Lower bounds from spin-reflection positivity for 4-vinylbiphenyl in the Pariser–Parr–Pople model

The molecule is C₁₄H₁₂, with the SMILES C=Cc1ccc(-c2ccccc2)cc1. Its 14 carbons, numbered in that order, have one π orbital each, and the 15 bonds are 1–2–…–12, 13–14, 3–14, 6–13 and 7–12. The Hamiltonian is H = −Σ tᵢⱼhᵢⱼ + U Σ nᵢ↑nᵢ↓ + Σ Vᵢⱼ(nᵢ − 1)(nⱼ − 1), where hᵢⱼ = Σσ (c†ᵢσ cⱼσ + h.c.) hops along a bond. The hopping tᵢⱼ is 2.6 eV on 1–2, 2.2 eV on 2–3 and 6–7, and 2.4 eV on the other bonds, with U = 11.26 eV. The geometry is idealized as flat, with bonds of 1.4 Å, regular rings, radial bonds from the rings and 120° angles in the chains; 1–2–3–14 and 5–6–7–12 are trans. The last sum has each pair of atoms once. At r Å apart, Vᵢⱼ is Ohno's form U/√(1 + (Ur/14.4)²) rounded to 0.01 eV, which at the shortest distances gives 7.59 eV at 1.40 Å, 5.25 eV at 2.425 Å and 4.68 eV at 2.80 Å.

E(M) is the lowest energy of this finite lattice model with 14 π electrons and Sᶻ = M, that is, with total spin at least M. We certify these energies and the spin gap.

Bounds are rounded outwards (lower ones down, upper ones up), unless marked ≈. Differences and percentages come from the printed numbers.

Atoms 1, 3, 5, 7, 9, 11 and 13 form one sublattice, against seven in the other, and we start from half the difference, M = 0. Exchange particles and holes for the down spins, with a sign on one sublattice. A state becomes a 3432×3432 matrix W, indexed by the occupations a of seven up electrons and b of seven down holes. H acts as L(W) = TW + WT + D∘W, where T is the spinless hopping, ∘ multiplies entries, and D(a, b) = ½Σᵢⱼ Vᵢⱼ(aᵢ − bᵢ)(aⱼ − bⱼ) with Vᵢᵢ = 11.26 eV. Moving one electron from atom 1 to 2 costs D = 11.26 − 7.59 = 3.67 eV. The matrix V has no eigenvalue below 1.61 eV, so the cross term −a·Vb is minus a Gram matrix.

Replacing a Hermitian W by |W| can't raise that term and changes no other, so some lowest state has W₀ ⪰ 0 (Lieb). If W ≻ 0 and L(W) ⪰ eW, then E(0) tr(W₀W) = tr(W₀L(W)) ≥ e tr(W₀W). This matrix form of Barta's bound needs only 3432×3432 factorizations for 11,778,624 amplitudes. The Hückel levels are ±5.454, ±4.771, ±3.642, ±2.469, ±2.400 (twice) and ±1.475 eV. W = 1 has L(W) = 2T, so the lowest seven give e ≈ 2×(−22.611) = −45.222 eV. The best determinant found gives −31.07480 eV and a converged Lanczos vector −33.01262 eV. Errors below are measured from the latter, as shares of the correlation energy between the two, 1.93782 eV.

The matrix exp(−βT) is a projected spin-density-wave state, and multiplying its entries by exp(−gD), a Jastrow factor, keeps it positive (β and g are in 1/eV). With tr W² = 1 and δ = 10⁻⁷ added to the diagonal, the largest e and the Rayleigh quotient bracket E(0) (a dash is below −100):

β | g = 0 | g = 0.05 | g = 0.07
0.5 | [–, −31.3] | [−37.2, −31.8] | [−34.00, −31.5]
1 | [–, −31.1] | [−70, −32.71] | [−53, −32.90]
3 | [–, −30.9] | [–, −32.61] | [–, −32.85]

The best lower bound here, at β = 0.5 and g = 0.07, errs by 51%, and the best upper bound, at β = 1 and g = 0.07, by 5.8%. The latter state's own lower bound is worse than that of W = 1. Lanczos vectors grown from W = 1 needn't be positive, so δ is tuned for their lower bounds.

steps | least eigenvalue of W | δ | E(0) ≥ | error | E(0) ≤ | error
8 | −0.02 | 0.3 | −36.51 | 180% | −31.406 | 83%
16 | −0.001 | 0.03 | −36.93 | 202% | −33.0107 | 0.099%

After 92 Lanczos steps, W's eigenvalues begin 0.936, 0.161, 0.117, 0.113 and 0.110, and 664 of the 3432 are below 10⁻⁷. With δ = 10⁻⁹ it proves −33.01264 ≤ E(0) ≤ −33.01262 eV, in 320 s. Other sectors go the same way.

M | size of W | free electrons | E(M) ≥ | E(M) ≤ | E(M) − E(M − 1)
0 | 3432 | −45.222 | −33.0127 | −33.0126 | –
1 | 3003 | −42.272 | −30.2725 | −30.2724 | [2.7401, 2.7403]
2 | 2002 | −37.472 | −26.7427 | −26.7426 | [3.5297, 3.5299]
3 | 1001 | −32.672 | −23.0316 | −23.0315 | [3.7110, 3.7112]
4 | 364 | −27.734 | −18.9964 | −18.9963 | [4.0351, 4.0353]
5 | 91 | −20.450 | −13.6420 | −13.6419 | [5.3543, 5.3545]
6 | 14 | −10.908 | −7.1528 | −7.1527 | [6.4891, 6.4893]
7 | 1 | 0.000 | 0.0000 | 0.0000 | [7.1527, 7.1528]

So the ground state is a singlet, and the lowest state of higher spin is 2.7401 to 2.7403 eV above it, against 2.950 eV for free electrons.